Closed-form bounds for 9,10-anthraquinodimethane in the Hubbard model

The molecule is C₁₆H₁₂, with the SMILES C=C1C2=CC=CC=C2C(=C)C2=CC=CC=C12. Its 16 carbons, numbered in that order, have one π orbital each, and the 18 bonds are 1–2–…–10, 11–12–13–14–15–16, 2–16, 3–8, 9–11 and 11–16. The Hamiltonian is H = −t Σ hᵢⱼ + U Σ nᵢ↑nᵢ↓, where hᵢⱼ = Σσ (c†ᵢσ cⱼσ + h.c.) hops along a bond. Here t = 1 and U = 1, so energies are in units of t.

We bracket E₀, the lowest energy of this finite lattice model with 16 π electrons, from the bond graph and its spectrum. Working figures are rounded, while bounds come from interval arithmetic.

Bounds are rounded outwards (lower ones down, upper ones up), and working figures to the nearest. Gaps and percentages come from the printed bounds, and a percentage after “at least” is rounded down.

The graph is bipartite, with the eight atoms 1, 3, 5, 7, 9, 12, 14 and 16 on one sublattice and eight on the other, so by Lieb's theorem the ground state has spin 0. Its adjacency matrix A has no zero eigenvalues, and the eigenvalues are ±x, where y = x² solves y⁸ − 18y⁷ + 127y⁶ − 456y⁵ + 903y⁴ − 998y³ + 593y² − 168y + 16 = 0. So x = 2.4989, 2, 1.6624, 1.4959, 1 (twice), 0.7574 and 0.4249. Dropping the repulsion gives E₀ ≥ −2Σx ≥ −21.680.

Langer and Mattis's bound splits H − 4 by spin, into two copies of Tσ + 0.25Σsᵢ(nᵢσ − ½), where Tσ is one spin's hopping and sᵢ = 2nᵢ,−σ − 1 = ±1 is conserved. With s the diagonal matrix of those signs, each is at least −½tr√(A² + 0.0625 − 0.25(As + sA)). Changing sign on one sublattice reverses only the last term, so by concavity it can be dropped:
E₀ ≥ 4 − tr√(A² + 0.0625) ≈ 4 − 2(2.5114 + 2.0156 + 1.6811 + 1.5166 + 2×1.0308 + 0.7976 + 0.4930) = −18.1538, and the certified bound is E₀ ≥ −18.154.

Counting closed walks avoids the eigenvalues. From tr A² = 36, Jensen's inequality gives E₀ ≥ 4 − 16√(9/4 + 0.0625) ≥ −20.332. The graph has 18 bonds, 26 two-bond paths, 38 three-bond paths, six three-armed stars and three 6-cycles, so tr A⁴ = 2×18 + 4×26 = 140 and tr A⁶ = 2×18 + 12×26 + 6×38 + 12×6 + 12×3 = 684. The Gauss rule with these moments of y = x² has nodes at the roots of 59y² − 369y + 314, 1.01600 and 5.23824, with weights 11.32380 and 4.67620. It can only overestimate √(y + 0.0625), whose fourth derivative is negative, so E₀ ≥ −18.527, which recovers 83% of the 2.178 that Jensen lost.

From above, the free determinant has double occupancy 1/4 on each atom, so E₀ ≤ 4 − 2Σx ≤ −17.679.

The free determinant Φ can also be mixed with Σ(nᵢ↑ − ½)(nᵢ↓ − ½)Φ. Φ's bond orders pᵢⱼ = (sign A)ᵢⱼ are 0.820 (1–2), 0.395 (2–3), 0.618 (3–4), 0.572 (3–8), 0.677 (4–5) and 0.648 (5–6) up to symmetry. Before rounding, they have Σp⁴ = 3.070 over all pairs and Σp³ = 4.452 over bonds. By Wick's theorem the new state has norm² v = (16 + 2×3.070)/16 = 1.384, and lies (21.679 + 2×4.452)/(4v) = 5.524 above Φ. This two-state mixture has about −17.679 + 2.762 − √(2.762² + v), and gives E₀ ≤ −17.919.

With the two-state mixture, −18.154 ≤ E₀ ≤ −17.919, a gap of 1.3% of that state's binding energy from separate atoms. A matrix-product state of bond dimension 200 reaches −17.958, so at least 16% of that gap is on the upper side. The ground state is also a trial state at any other U′, with energy E₀ + (U′ − 1)D, where D = Σ⟨nᵢ↑nᵢ↓⟩. Langer and Mattis's bound is −19.801 at U′ = 0.5 and −15.446 at U′ = 2, so (−15.446 + 17.958)/1 ≤ D ≤ (−17.958 + 19.801)/0.5. The mean double occupancy D/16 therefore lies between 0.157 and 0.231.